Three bosons in a row of four wells, in one dimension

Three bosons (ħ = m = 1) move in the continuum on the whole line, in the potential v(x) = −7 exp(−(x + 4.5)²) − 6 exp(−(x + 1.5)²) − 6.5 exp(−(x − 1.5)²) − 6.5 exp(−(x − 4.5)²). They have the Gaussian repulsion w(r) = exp(−r²). E is the lowest level, and E′ the second level.

Bounds, including those on v, orbital energies and Onsager's cost, are rounded outwards (lower ones down, upper ones up). Gaps and the percentage recovered come from the printed numbers.

Cutting the line at ±8 with Neumann conditions can only lower E, and v ≥ −0.001 outside. With one, two or three particles out there, their repulsion dropped and the rest bounded as below, the energy is at least −10.237 − 0.001 = −10.238, −5.326 − 2 × 0.001 = −5.328 or −3 × 0.001 = −0.003. So a lower bound for |x| < 8 holds on the whole line, up to −10.238.

Inside the cuts, orbitals 1 to 3 have energies of at least −5.326, −4.911, −4.886. Dropping w gives E ≥ −3 × 5.326 = −15.978.

Onsager: w is positive definite, so the three particles with countercharges 1.1, 0.2, 0.6 and 0.6 at −4.5, −1.5, 1.5 and 4.5 have energy ≥ 0, self-terms included. In place of their repulsion, v gains 1.1w(|x + 4.5|) + 0.2w(|x + 1.5|) + 0.6w(|x − 1.5|) + 0.6w(|x − 4.5|), at a cost of ½(3 + 1.1² + 0.2² + 0.6² + 0.6²)w(0) + 0.7w(3) + 0.78w(6) + 0.66w(9) ≤ 2.486. The new levels inside the cuts give E ≥ −3 × 4.401 − 2.486 = −15.689, recovering 34% of w's effect (about 0.860).

A preliminary trial state gives E ≤ −15.11. Bazley's inequality w ≥ P[P(w + c)⁻¹P]⁻¹P − c holds for any projection P and shift c > 0. If P keeps the orbital products with energy under the cutoff −15.11 + 3c, all others stay at or above −15.11, and a finite matrix gives the bound. Projected singly, the pairs in the orbitals (1,1,1), even or odd under exchange, would trade means for harmonic means:
pair | number | ⟨w⟩ | 1/⟨1/(w + 0.1)⟩ − 0.1
(1,1) even | 3 | 0.772 | 0.648
First order is about −15.978 + 3 × 0.772 ≈ −13.662. The cutoff −14.81 keeps seven states and gives −15.120. The best trial state's main configurations in the first eight orbitals have these uncertified weights.
orbitals | energy | in that matrix's lowest state | in the best trial state
(1,2,2) | −5.326 − 2 × 4.911 = −15.148 | 0.4851 | 0.4829
(1,3,3) | −5.326 − 2 × 4.886 = −15.098 | 0.4149 | 0.4169
(1,2,3) | −5.326 − 4.911 − 4.886 = −15.123 | 0.1000 | 0.1002
all others | – | under 0.0005 | under 0.0005

Rayleigh–Ritz with walls at ±8 gives upper bounds, and gaps are relative to w's effect, 0.860.
c | cutoff | Neumann states | lower | upper | gap | time
0.1 | −14.81 | 7 | −15.1200 | −15.1180 | 0.23% | 40 ms
0.7 | −13.01 | 21 | −15.11873 | −15.11805 | 0.079% | 40 ms
1.5 | −10.61 | 67 | −15.11838 | −15.11816 | 0.026% | 50 ms
3 | −6.11 | 318 | −15.118232 | −15.118219 | 0.0015% | 0.11 s
So −15.118232 ≤ E ≤ −15.118219. Removing particles in turn leaves two particles in [−10.23608, −10.23607], costing 4.882139 to 4.882162, then one particle in [−5.32515, −5.32514], costing 4.91092 to 4.91094.

The same method encloses the other states.
state | bound without w (inside the cuts) | main orbitals and weight | lower | upper | minus E
second level | −15.563 | (1,1,2), 97% | −14.802197 | −14.802101 | [0.316022, 0.316131]
third level | −15.538 | (1,1,3), 97% | −14.777162 | −14.777066 | [0.341057, 0.341166]

Other repulsions give:
w | E | E′ − E
0.1 exp(−r²) | [−15.74426, −15.74418] | [0.26007, 0.26019]
0.25 exp(−r²) | [−15.39952, −15.39915] | [0.03027, 0.03081]
0.5 exp(−r²) | [−15.17808, −15.17753] | [0.02452, 0.02562]
1.5 exp(−r²) | [−15.11580, −15.11576] | [0.41316, 0.41325]